The band edge of a layered potential

(a) A particle on the line has H = −d²/dx² + V (ħ²/2m = 1). V is periodic, and each period has layers of widths w = (1/2, 1/4, 1/2) and heights h = (0, 2, 8). Enclose the bottom E₀ of the spectrum.
(b) As in (a), with h = (0, 4, 8).
(c) As in (a), with h = (0, 10, 8).

Bounds are rounded outwards (lower ones down, upper ones up), the free gap is rounded down, and the rank-one test's sum is rounded up. Percentages come from the rounded numbers as printed.

(a) The bottom belongs to a periodic function, and H ≥ V + W′ − W² for any W. The mean of V is μ = (1/2 + 4)/(5/4) = 18/5, an upper bound. With W′ = μ − V, W passes the interfaces at 0, 9/5, 11/5, 0 plus a constant, so centring it gives E₀ ≥ 18/5 − (11/10)² = 239/100 = 2.39.

On one period −d²/dx² ≥ Δ(1 − |1⟩⟨1|), with Δ ≤ 4π²/(Σw)², the free gap, and |1⟩ the normalized constant. By Cauchy–Schwarz, H ≥ E if E < Δ and Σw/(h + Δ − E) ≤ Σw/Δ. Here 64π²/25 > 25 = Δ, and E = 37/12 passes the rank-one test: 6/263 + 3/287 + 6/359 ≤ 0.04998 ≤ 1/20. So E₀ ≥ 37/12 > 3.0833.

For an upper bound let g be periodic with mean zero and g″ = V − μ, so that ∫Vg = −∫g′². At depth t in each layer, the first-order correction is
  g = −1/40 + 6t/5 − 9t²/5: ∫g′² = 9/50, ∫g² = 149/16000
  g = 1/8 − 3t/5 − 4t²/5: ∫g′² = 49/300, ∫g² = 107/96000
  g = −3/40 − t + 11t²/5: ∫g′² = 31/150, ∫g² = 527/48000
In all ∫g′² = 11/20, ∫g² = 137/6400 and ∫(V − μ)g² = 13/1000. So 1 + g gives E₀ ≤ 18/5 + (−11/20 + 13/1000)/(5/4 + 137/6400) < 3.1777.

So 3.0833 ≤ E₀ ≤ 3.1777, a gap of 22% of the depth below V's mean (0.424). Numerically (uncertified) E₀ ≈ 3.17637. On the same scale the lower bounds 2.3900 and 3.0833 miss it by 185% and 22%, and the upper bounds 3.6000 and 3.1777 by 100% and 0.31%.

(b) The mean of V is μ = (1 + 4)/(5/4) = 4, an upper bound. With W′ = μ − V, W passes the interfaces at 0, 2, 2, 0 plus a constant, so centring it gives E₀ ≥ 4 − 1² = 3.

Here 64π²/25 > 25 = Δ, and E = 87/25 passes the rank-one test: 25/1076 + 25/2552 + 25/1476 ≤ 0.049969 ≤ 1/20. So E₀ ≥ 87/25 = 3.48.

At depth t in each layer, the first-order correction is
  g = 6t/5 − 2t²: ∫g′² = 14/75, ∫g² = 1/100
  g = 1/10 − 4t/5: ∫g′² = 4/25, ∫g² = 1/1200
  g = −1/10 − 4t/5 + 2t²: ∫g′² = 14/75, ∫g² = 1/100
In all ∫g′² = 8/15, ∫g² = 1/48 and ∫(V − μ)g² = 0. So 1 + g gives E₀ ≤ 4 + (−8/15)/(5/4 + 1/48) = 1092/305 < 3.5804.

So 3.4800 ≤ E₀ ≤ 3.5804, a gap of 24% of the depth below V's mean (0.421). Numerically (uncertified) E₀ ≈ 3.57941. On the same scale the lower bounds 3.0000 and 3.4800 miss it by 138% and 24%, and the upper bounds 4.0000 and 3.5804 by 100% and 0.24%.

(c) The mean of V is μ = (5/2 + 4)/(5/4) = 26/5, an upper bound. With W′ = μ − V, W passes the interfaces at 0, 13/5, 7/5, 0 plus a constant, so centring it gives E₀ ≥ 26/5 − (13/10)² = 351/100 = 3.51.

Here 64π²/25 > 25 = Δ, and E = 22/5 passes the rank-one test: 5/206 + 5/612 + 5/286 ≤ 0.049925 ≤ 1/20. So E₀ ≥ 22/5 = 4.4.

At depth t in each layer, the first-order correction is
  g = 3/40 + 6t/5 − 13t²/5: ∫g′² = 43/150, ∫g² = 221/16000
  g = 1/40 − 7t/5 + 12t²/5: ∫g′² = 19/100, ∫g² = 323/96000
  g = −7/40 − t/5 + 7t²/5: ∫g′² = 31/150, ∫g² = 141/16000
In all ∫g′² = 41/60, ∫g² = 499/19200 and ∫(V − μ)g² = −31/1000. So 1 + g gives E₀ ≤ 26/5 + (−41/60 − 31/1000)/(5/4 + 499/19200) < 4.6402.

So 4.4000 ≤ E₀ ≤ 4.6402, a gap of 43% of the depth below V's mean (0.561). Numerically (uncertified) E₀ ≈ 4.63904. On the same scale the lower bounds 3.5100 and 4.4000 miss it by 201% and 43%, and the upper bounds 5.2000 and 4.6402 by 100% and 0.21%.